Barta and Temple with polynomials for a quadratic-plus-quartic potential in a box

(a) A particle in the interval 0 < x < 1, with ψ = 0 on the boundary, has H = −d²/dx² + V with V = 20x² − 2x⁴ (ħ²/2m = 1). E₀ is its lowest energy. Enclose E₀.
(b) As in (a), with V = 20x² − 8x⁴.

Bounds are rounded outwards (lower ones down, upper ones up), the second level without V is rounded down, and energy variances are rounded up. Gaps and percentages come from the rounded numbers as printed.

(a) Writing ψ = xf(x) makes f a radial function in 3 dimensions, with ∇²f = f″ + 2f′/x and weight x².

If f > 0 inside, Barta's inequality gives E₀ ≥ inf U, where U = Hf/f.

For f = (1 − x²)(1 − 3x²/7) = 1 − 10x²/7 + 3x⁴/7, Hf = 60/7 + 80x²/7 − 214x⁴/7 + 80x⁶/7 − 6x⁸/7, and
  (7 − 3x²)(U − 60/7) = 1160x²/7 − 74x⁴ + 6x⁶ = x²(1 − x²)(68 − 6x²) + 684x²/7 ≥ 0
so E₀ ≥ 60/7 > 8.57.

For f = (1 − x²)(1 − 13x²/10 + 4x⁴/5) = 1 − 23x²/10 + 21x⁴/10 − 4x⁶/5, Hf = 69/5 − 22x² − 72x⁴/5 + 233x⁶/5 − 101x⁸/5 + 8x¹⁰/5, and
  (1 − x)(1 + x)(10 − 13x² + 8x⁴)(U − 69/5) = 487x²/5 − 2169x⁴/5 + 2882x⁶/5 − 202x⁸ + 16x¹⁰ = x²(x² − 1/2)²[(1 − x²)(170 − 16x²) + 1077/5] + x²(x² − 19/20)² + 59x²/400 ≥ 0
so E₀ ≥ 69/5 = 13.8.

Without V the second level of this sector is 4π² > 39. As
  V = 20x² − 2x⁴ = x²(20 − 2x²) ≥ 0
H's second level is E₁ ≥ 39 = ρ. If E₁ ≥ ρ, then (H − E₀)(H − ρ) ≥ 0, so a state of mean energy η < ρ and variance σ² gives Temple's bounds η − σ²/(ρ − η) ≤ E₀ ≤ η.

For f = 1 − 3x²/2 + x⁴/2, (H − 15)f = −6 + 65x²/2 − 79x⁴/2 + 13x⁶ − x⁸. Averaging over the normalized measure, ⟨xⁿ⟩ = 3/(n + 3). Then
  ‖f‖² = ⟨1 − 3x² + 13x⁴/4 − 3x⁶/2 + x⁸/4⟩ = 1 − 9/5 + 39/28 − 1/2 + 3/44 = 62/385
  (f, (H − 15)f) = ⟨−6 + 83x²/2 − 365x⁴/4 + 177x⁶/2 − 161x⁸/4 + 8x¹⁰ − x¹²/2⟩ = −6 + 249/10 − 1095/28 + 59/2 − 483/44 + 24/13 − 1/10 = 309/5005
  ‖(H − 15)f‖² = ⟨36 − 390x² + 6121x⁴/4 − 5447x⁶/2 + 9669x⁸/4 − 1092x¹⁰ + 248x¹² − 26x¹⁴ + x¹⁶⟩ = 36 − 234 + 18363/28 − 5447/6 + 2637/4 − 252 + 248/5 − 78/17 + 3/19 = 81659/33915
so η = 15 + (309/5005)/(62/385) = 12399/806 and σ² = (81659/33915)/(62/385) − (309/806)² < 14.9. Thus E₀ ≥ 12399/806 − 14.9/(39 − 12399/806) > 14.75.

So 14.75 ≤ E₀ ≤ 15.39, a gap of 6.3% of the kinetic energy (10.2). Numerically (uncertified) E₀ ≈ 14.923. On the same scale the lower bounds 8.57, 13.80 and 14.75 miss it by 62%, 11% and 1.7%, and the upper by 4.6%.

(b) For f = (1 − x²)(1 − 3x²/7) = 1 − 10x²/7 + 3x⁴/7, Hf = 60/7 + 80x²/7 − 256x⁴/7 + 20x⁶ − 24x⁸/7, and
  (7 − 3x²)(U − 60/7) = 1160x²/7 − 116x⁴ + 24x⁶ = 24x²(x² − 29/12)² + 1073x²/42 ≥ 0
so E₀ ≥ 60/7 > 8.57.

For f = (1 − x²)(1 − 6x²/5 + 4x⁴/5) = 1 − 11x²/5 + 2x⁴ − 4x⁶/5, Hf = 66/5 − 20x² − 92x⁴/5 + 288x⁶/5 − 32x⁸ + 32x¹⁰/5, and
  (1 − x)(1 + x)(5 − 6x² + 4x⁴)(U − 66/5) = 226x²/5 − 224x⁴ + 1704x⁶/5 − 160x⁸ + 32x¹⁰ = x²(x² − 1/2)²[(1 − x²)(96 − 32x²) + 32/5] + (512/5)x²(x² − 7/16)² ≥ 0
so E₀ ≥ 66/5 = 13.2.

As
  V = 20x² − 8x⁴ = x²(20 − 8x²) ≥ 0
H's second level is E₁ ≥ 39 = ρ.

For f = 1 − 3x²/2 + x⁴/2, (H − 15)f = −6 + 65x²/2 − 91x⁴/2 + 22x⁶ − 4x⁸. Averaging over the normalized measure, ⟨xⁿ⟩ = 3/(n + 3). Then
  ‖f‖² = ⟨1 − 3x² + 13x⁴/4 − 3x⁶/2 + x⁸/4⟩ = 1 − 9/5 + 39/28 − 1/2 + 3/44 = 62/385
  (f, (H − 15)f) = ⟨−6 + 83x²/2 − 389x⁴/4 + 213x⁶/2 − 239x⁸/4 + 17x¹⁰ − 2x¹²⟩ = −6 + 249/10 − 1167/28 + 71/2 − 717/44 + 51/13 − 2/5 = −51/1001
  ‖(H − 15)f‖² = ⟨36 − 390x² + 6409x⁴/4 − 6443x⁶/2 + 14193x⁸/4 − 2262x¹⁰ + 848x¹² − 176x¹⁴ + 16x¹⁶⟩ = 36 − 234 + 19227/28 − 6443/6 + 42579/44 − 522 + 848/5 − 528/17 + 48/19 = 603349/373065
so η = 15 + (−51/1001)/(62/385) = 11835/806 and σ² = (603349/373065)/(62/385) − (255/806)² < 9.95. Thus E₀ ≥ 11835/806 − 9.95/(39 − 11835/806) > 14.27.

So 14.27 ≤ E₀ ≤ 14.69, a gap of 4.2% of the kinetic energy (10.1). Numerically (uncertified) E₀ ≈ 14.374. On the same scale the lower bounds 8.57, 13.20 and 14.27 miss it by 57%, 12% and 1.0%, and the upper by 3.1%.